Ising model on the centred rectangular lattice: how to share the energy among clusters

The infinite centred rectangular lattice consists of the integer points (x, y) with x + y even, with metric R² = x² + 2y². Each site has a spin σ = ±1, and H = Σ J σᵢσⱼ − Σ h σᵢ, counting each pair once, with couplings labelled by symmetry class.

class | R² | example | pairs per site
1 | 3 | (0,0) to (1,1) | 2
3 | 8 | (0,0) to (0,2) | 1
4 | 11 | (0,0) to (3,1) | 2

Bound the ground-state energy per site, E₀, for (J₁, J₃, J₄, h) = (12, −2, −1, 15), (−4, 4, 1, 1) and (−12, 7, 5, 8).

With spatial averages M = ⟨σ⟩ and C = ⟨σᵢσⱼ⟩, the energy per site is E = 2J₁C₁ + J₃C₃ + 2J₄C₄ − hM. If a cluster's energy ε averages to E over its symmetry images, then E₀ ≥ min ε. Equal shares divide each coefficient by the number of such terms in the cluster. Optimized shares, from a linear program, move weight between terms that are congruent under the lattice's symmetries. Consistent marginals also allow differences of congruent products that are not in H, which average to zero too. Every bound is checked exactly on all states. The clusters need not be nested, and a site's letter also stands for its value.

sites | cluster | terms in M, C₁, C₃, C₄ | states up to symmetry
4 | a (0,0), b (1,1), c (3,1), d (0,2) | 4, 2, 1, 2 | 12
6 | a (0,0), b (2,0), c (−1,1), d (3,1), e (0,2), f (2,2) | 6, 4, 2, 4 | 24
7 | a (0,0), b (2,0), c (−1,1), d (1,1), e (3,1), f (0,2), g (2,2) | 7, 8, 2, 4 | 48
10 | a (−2,0), b (0,0), c (2,0), d (−3,1), e (−1,1), f (1,1), g (3,1), k (−2,2), l (0,2), m (2,2) | 10, 12, 3, 8 | 312
12 | a (0,−2), b (2,−2), c (−1,−1), d (1,−1), e (3,−1), f (0,0), g (2,0), k (−1,1), l (1,1), m (3,1), o (0,2), p (2,2) | 12, 16, 7, 8 | 1104

The 4-site cluster can be checked by hand. The table below lists its states up to symmetry, with their sums of the terms in M, C₁, C₃, C₄, and their energies.
For (12, −2, −1, 15), equal shares for (M, C₁, C₃, C₄) are (−15/4, 12, −2, −1), which gives ε₁ ≥ −71/2. Adding (a + d) + (7/4)c − (15/4)b, which averages to 0, gives ε₁′ ≥ −28.
For (−4, 4, 1, 1), equal shares are (−1/4, −4, 4, 1), which gives ε₂ ≥ −13/2. Adding (1/8)(a + d) − (1/4)c, which averages to 0, gives ε₂′ ≥ −6.
For (−12, 7, 5, 8), equal shares are (−2, −12, 7, 5), which gives ε₃ ≥ −31. Adding (a + d) − 2c, which averages to 0, gives ε₃′ ≥ −27.

abcd | sums of its terms | 4ε₁ | 2ε₁′ | 4ε₂ | 4ε₂′ | ε₃ | ε₃′
++++ | 4, 2, 1, 2 | 20 | 10 | −12 | −12 | −15 | −15
+++− | 2, 0, −1, 0 | −22 | −15 | −18 | −19 | −11 | −13
++−+ | 2, 2, 1, −2 | 66 | 26 | −26 | −24 | −31 | −27
++−− | 0, 0, −1, 0 | 8 | −7 | −16 | −15 | −7 | −5
+−++ | 2, −2, 1, 2 | −142 | −56 | 54 | 54 | 37 | 37
+−+− | 0, 0, −1, 0 | 8 | 15 | −16 | −17 | −7 | −9
+−−+ | 0, −2, 1, −2 | −96 | −40 | 40 | 42 | 21 | 25
+−−− | −2, 0, −1, 0 | 38 | 23 | −14 | −13 | −3 | −1
−++− | 0, −2, 1, −2 | −96 | −56 | 40 | 38 | 21 | 17
−+−− | −2, −2, 1, 2 | −82 | −56 | 58 | 58 | 45 | 45
−−+− | −2, 2, 1, −2 | 126 | 70 | −22 | −24 | −23 | −27
−−−− | −4, 2, 1, 2 | 140 | 70 | −4 | −4 | 1 | 1

For (12, −2, −1, 15), take σ = −1 only where x ≡ 0 mod 2 (2-site cell). Its moments (M, C₁, C₃, C₄) are (0, −1, 1, −1), so E₀ ≤ −24. The table gives a lowest state of each cluster under equal shares, and its lower bounds. Gaps, in brackets, are relative to the ordering energy (a uniformly random configuration’s energy minus this one’s), 24. Consistent marginals gain nothing over optimized shares on these clusters. An entry “same” repeats the bound to its left.

sites | lowest state | equal | optimized
4 | +−++ | −71/2 (48%) | −28 (17%)
6 | ++−−++ | −29 (21%) | −28 (17%)
7 | ++−−−++ | −183/7 (8.9%) | −24
10 | +++−−−−+++ | −27 (13%) | −24
12 | ++−−−++−−−++ | −24 | same

So E₀ = −24. On 4 sites equal shares pick +−++, which, averaged over the cluster's symmetries, gives ⟨b⟩ = −1 but ⟨a⟩ = 1, although these are congruent.

For (−4, 4, 1, 1), take σ = −1 only where x − y ≡ 0 mod 3 (3-site cell). Its moments are (1/3, 1/3, −1/3, −1/3), so E₀ ≤ −5. Gaps, in brackets, are relative to the ordering energy, 5. Consistent marginals gain nothing over optimized shares on these clusters.

sites | lowest state | equal | optimized
4 | ++−+ | −13/2 (30%) | −6 (20%)
6 | +−+−+− | −6 (20%) | same
7 | ++++−+− | −38/7 (8.6%) | −5
10 | +++−++−−+− | −26/5 (4.0%) | −5
12 | +−++−++−++−+ | −124/21 (18%) | −5

So E₀ = −5. On 4 sites equal shares pick ++−+, which gives ⟨c⟩ = −1 but ⟨a⟩ = 1.

For (−12, 7, 5, 8), take σ = −1 only where x − y ≡ 0, 2 mod 8 (4-site cell). Its moments are (0, 1/2, 0, −1/2), so E₀ ≤ −17. Gaps, in brackets, are relative to the ordering energy, 17. Consistent marginals gain nothing over optimized shares on these clusters.

sites | lowest state | equal | optimized
4 | ++−+ | −31 (82%) | −27 (59%)
6 | +−+−+− | −27 (59%) | same
7 | ++++−+− | −143/7 (20%) | −17
10 | ++−++−−+−− | −56/3 (9.8%) | −17
12 | +−++−++−++−+ | −62/3 (22%) | −17

So E₀ = −17.

The linear programs for the two largest clusters took 0.1 s on 10 sites and 0.8 s on 12 sites.